A Robin wall in a linear-plus-cubic potential

(a) A particle on x > 0, with ψ′(0) = −(1/4)ψ(0), has H = −d²/dx² + V with V = x³ + x/2 (ħ²/2m = 1). Enclose its lowest energy E₀.
(b) A particle on x > 0, with ψ′(0) = −(1/2)ψ(0), has H = −d²/dx² + V with V = x³ + x/2 (ħ²/2m = 1). Enclose its lowest energy E₀.
(c) A particle on x > 0, with ψ′(0) = −(3/2)ψ(0), has H = −d²/dx² + V with V = x³ + x/2 (ħ²/2m = 1). Enclose its lowest energy E₀.

Bounds are rounded outwards (lower ones down, upper ones up). Gaps and percentages come from the rounded numbers as printed.

(a) The energy is ∫(ψ′² + Vψ²) − (1/4)ψ(0)². Completing the square with any W gives ∫((ψ′ + Wψ)² + Uψ²), with U = V + W′ − W², plus a boundary term. The boundary term is (W(0) − 1/4)ψ(0)², so W(0) = 1/4 gives E₀ ≥ inf U.

For W = 1/4, U = x³ + x/2 − 1/16, and
  U + 1/16 = x³ + x/2 ≥ 0
so E₀ ≥ −1/16 > −0.063.

With W = 1/4 + ax, inf U is largest near a = 0.960. For W = 1/4 + x, U = x³ + x/2 + 1 − (x² + x/2 + 1/16), and
  U − 341/432 = x³ − x² + 4/27 = (x − 2/3)²(x + 1/3) ≥ 0
so E₀ ≥ 341/432 > 0.789.

Upper bound. In this form of the energy a trial state needs no condition at 0. Take ψ = (1 + 2x)φ with φ = e^(−2x), so that ψ′/φ = −4x. Averaging over the normalized φ², ⟨xⁿ⁺¹⟩/⟨xⁿ⟩ = (n + 1)/4, so ⟨x⟩ = 1/4, ⟨x²⟩ = 1/8, ⟨x³⟩ = 3/32, ⟨x⁴⟩ = 3/32 and ⟨x⁵⟩ = 15/128. Then
  norm = ⟨4x² + 4x + 1⟩ = 1/2 + 1 + 1 = 5/2
  kinetic = ⟨16x²⟩ = 2
  potential = ⟨4x⁵ + 4x⁴ + 3x³ + 2x² + x/2⟩ = 15/32 + 3/8 + 9/32 + 1/4 + 1/8 = 3/2
Also ψ(0)²/∫φ² = 4, so E₀ ≤ (2 + 3/2 − 1)/(5/2) = 1.

Take ψ = (1 + 8x/3 + 14x²/3)φ with φ = e^(−3x), so that ψ′/φ = −14x² + 4x/3 − 1/3. Averaging over the normalized φ², ⟨xⁿ⁺¹⟩/⟨xⁿ⟩ = (n + 1)/6, so ⟨x⟩ = 1/6, ⟨x²⟩ = 1/18, ⟨x³⟩ = 1/36, ⟨x⁴⟩ = 1/54, ⟨x⁵⟩ = 5/324, ⟨x⁶⟩ = 5/324 and ⟨x⁷⟩ = 35/1944. Then
  norm = ⟨196x⁴/9 + 224x³/9 + 148x²/9 + 16x/3 + 1⟩ = 98/243 + 56/81 + 74/81 + 8/9 + 1 = 947/243
  kinetic = ⟨196x⁴ − 112x³/3 + 100x²/9 − 8x/9 + 1/9⟩ = 98/27 − 28/27 + 50/81 − 4/27 + 1/9 = 257/81
  potential = ⟨196x⁷/9 + 224x⁶/9 + 82x⁵/3 + 160x⁴/9 + 83x³/9 + 8x²/3 + x/2⟩ = 1715/4374 + 280/729 + 205/486 + 80/243 + 83/324 + 4/27 + 1/12 = 8813/4374
Also ψ(0)²/∫φ² = 6, so E₀ ≤ (257/81 + 8813/4374 − 3/2)/(947/243) = 8065/8523 < 0.947.

So 0.789 ≤ E₀ ≤ 0.947, a gap of 16% of the height above the sum of min V and the bare contact level (0.989). Numerically (uncertified) E₀ ≈ 0.9268. On the same scale the lower bounds −0.063 and 0.789 miss it by 100% and 14%, and the upper bounds 1.000 and 0.947 by 7.4% and 2.0%.

(b) The energy is ∫(ψ′² + Vψ²) − (1/2)ψ(0)². The boundary term is (W(0) − 1/2)ψ(0)², so W(0) = 1/2 gives E₀ ≥ inf U.

For W = 1/2, U = x³ + x/2 − 1/4, and
  U + 1/4 = x³ + x/2 ≥ 0
so E₀ ≥ −1/4 = −0.25.

With W = 1/2 + ax, inf U is largest near a = 0.761. For W = 1/2 + 2x/3, U = x³ + x/2 + 2/3 − (4x²/9 + 2x/3 + 1/4), and
  U − 1/3 = x³ − 4x²/9 − x/6 + 1/12 = x(x − 1/2)² + (5/9)(x − 3/8)² + 1/192 ≥ 0
so E₀ ≥ 1/3 > 0.333.

Upper bound. Take ψ = (1 + 3x/2)φ with φ = e^(−2x), so that ψ′/φ = −3x − 1/2. Averaging over the normalized φ², ⟨xⁿ⁺¹⟩/⟨xⁿ⟩ = (n + 1)/4, so ⟨x⟩ = 1/4, ⟨x²⟩ = 1/8, ⟨x³⟩ = 3/32, ⟨x⁴⟩ = 3/32 and ⟨x⁵⟩ = 15/128. Then
  norm = ⟨9x²/4 + 3x + 1⟩ = 9/32 + 3/4 + 1 = 65/32
  kinetic = ⟨9x² + 3x + 1/4⟩ = 9/8 + 3/4 + 1/4 = 17/8
  potential = ⟨9x⁵/4 + 3x⁴ + 17x³/8 + 3x²/2 + x/2⟩ = 135/512 + 9/32 + 51/256 + 3/16 + 1/8 = 541/512
Also ψ(0)²/∫φ² = 4, so E₀ ≤ (17/8 + 541/512 − 2)/(65/32) = 121/208 < 0.582.

Take ψ = (1 + 7x/3 + 4x²)φ with φ = e^(−3x), so that ψ′/φ = −12x² + x − 2/3. Averaging over the normalized φ², ⟨xⁿ⁺¹⟩/⟨xⁿ⟩ = (n + 1)/6, so ⟨x⟩ = 1/6, ⟨x²⟩ = 1/18, ⟨x³⟩ = 1/36, ⟨x⁴⟩ = 1/54, ⟨x⁵⟩ = 5/324, ⟨x⁶⟩ = 5/324 and ⟨x⁷⟩ = 35/1944. Then
  norm = ⟨16x⁴ + 56x³/3 + 121x²/9 + 14x/3 + 1⟩ = 8/27 + 14/27 + 121/162 + 7/9 + 1 = 541/162
  kinetic = ⟨144x⁴ − 24x³ + 17x² − 4x/3 + 4/9⟩ = 8/3 − 2/3 + 17/18 − 2/9 + 4/9 = 19/6
  potential = ⟨16x⁷ + 56x⁶/3 + 193x⁵/9 + 14x⁴ + 139x³/18 + 7x²/3 + x/2⟩ = 70/243 + 70/243 + 965/2916 + 7/27 + 139/648 + 7/54 + 1/12 = 9295/5832
Also ψ(0)²/∫φ² = 6, so E₀ ≤ (19/6 + 9295/5832 − 3)/(541/162) = 10267/19476 < 0.528.

So 0.333 ≤ E₀ ≤ 0.528, a gap of 25% of the height above the sum of min V and the bare contact level (0.765). Numerically (uncertified) E₀ ≈ 0.5149. On the same scale the lower bounds −0.250 and 0.333 miss it by 100% and 24%, and the upper bounds 0.582 and 0.528 by 8.8% and 1.7%.

(c) The energy is ∫(ψ′² + Vψ²) − (3/2)ψ(0)². The boundary term is (W(0) − 3/2)ψ(0)², so W(0) = 3/2 gives E₀ ≥ inf U.

For W = 3/2, U = x³ + x/2 − 9/4, and
  U + 9/4 = x³ + x/2 ≥ 0
so E₀ ≥ −9/4 = −2.25.

With W = 3/2 + ax, inf U is largest near a = 0.253. For W = 3/2 + x/4, U = x³ + x/2 + 1/4 − (x²/16 + 3x/4 + 9/4), and
  U + 33/16 = x³ − x²/16 − x/4 + 1/16 = (x − 1/3)²(x + 9/16) + x²/24 + x/72 ≥ 0
so E₀ ≥ −33/16 > −2.063.

Upper bound. Take ψ = (1 + x)φ with φ = e^(−5x/2), so that ψ′/φ = −5x/2 − 3/2. Averaging over the normalized φ², ⟨xⁿ⁺¹⟩/⟨xⁿ⟩ = (n + 1)/5, so ⟨x⟩ = 1/5, ⟨x²⟩ = 2/25, ⟨x³⟩ = 6/125, ⟨x⁴⟩ = 24/625 and ⟨x⁵⟩ = 24/625. Then
  norm = ⟨x² + 2x + 1⟩ = 2/25 + 2/5 + 1 = 37/25
  kinetic = ⟨25x²/4 + 15x/2 + 9/4⟩ = 1/2 + 3/2 + 9/4 = 17/4
  potential = ⟨x⁵ + 2x⁴ + 3x³/2 + x² + x/2⟩ = 24/625 + 48/625 + 9/125 + 2/25 + 1/10 = 459/1250
Also ψ(0)²/∫φ² = 5, so E₀ ≤ (17/4 + 459/1250 − 15/2)/(37/25) = −7207/3700 < −1.947.

So −2.063 ≤ E₀ ≤ −1.947, a gap of 40% of the height above the sum of min V and the bare contact level (0.290). Numerically (uncertified) E₀ ≈ −1.9604. On the same scale the lower bounds −2.250 and −2.063 miss it by 100% and 35%, and the upper by 4.6%.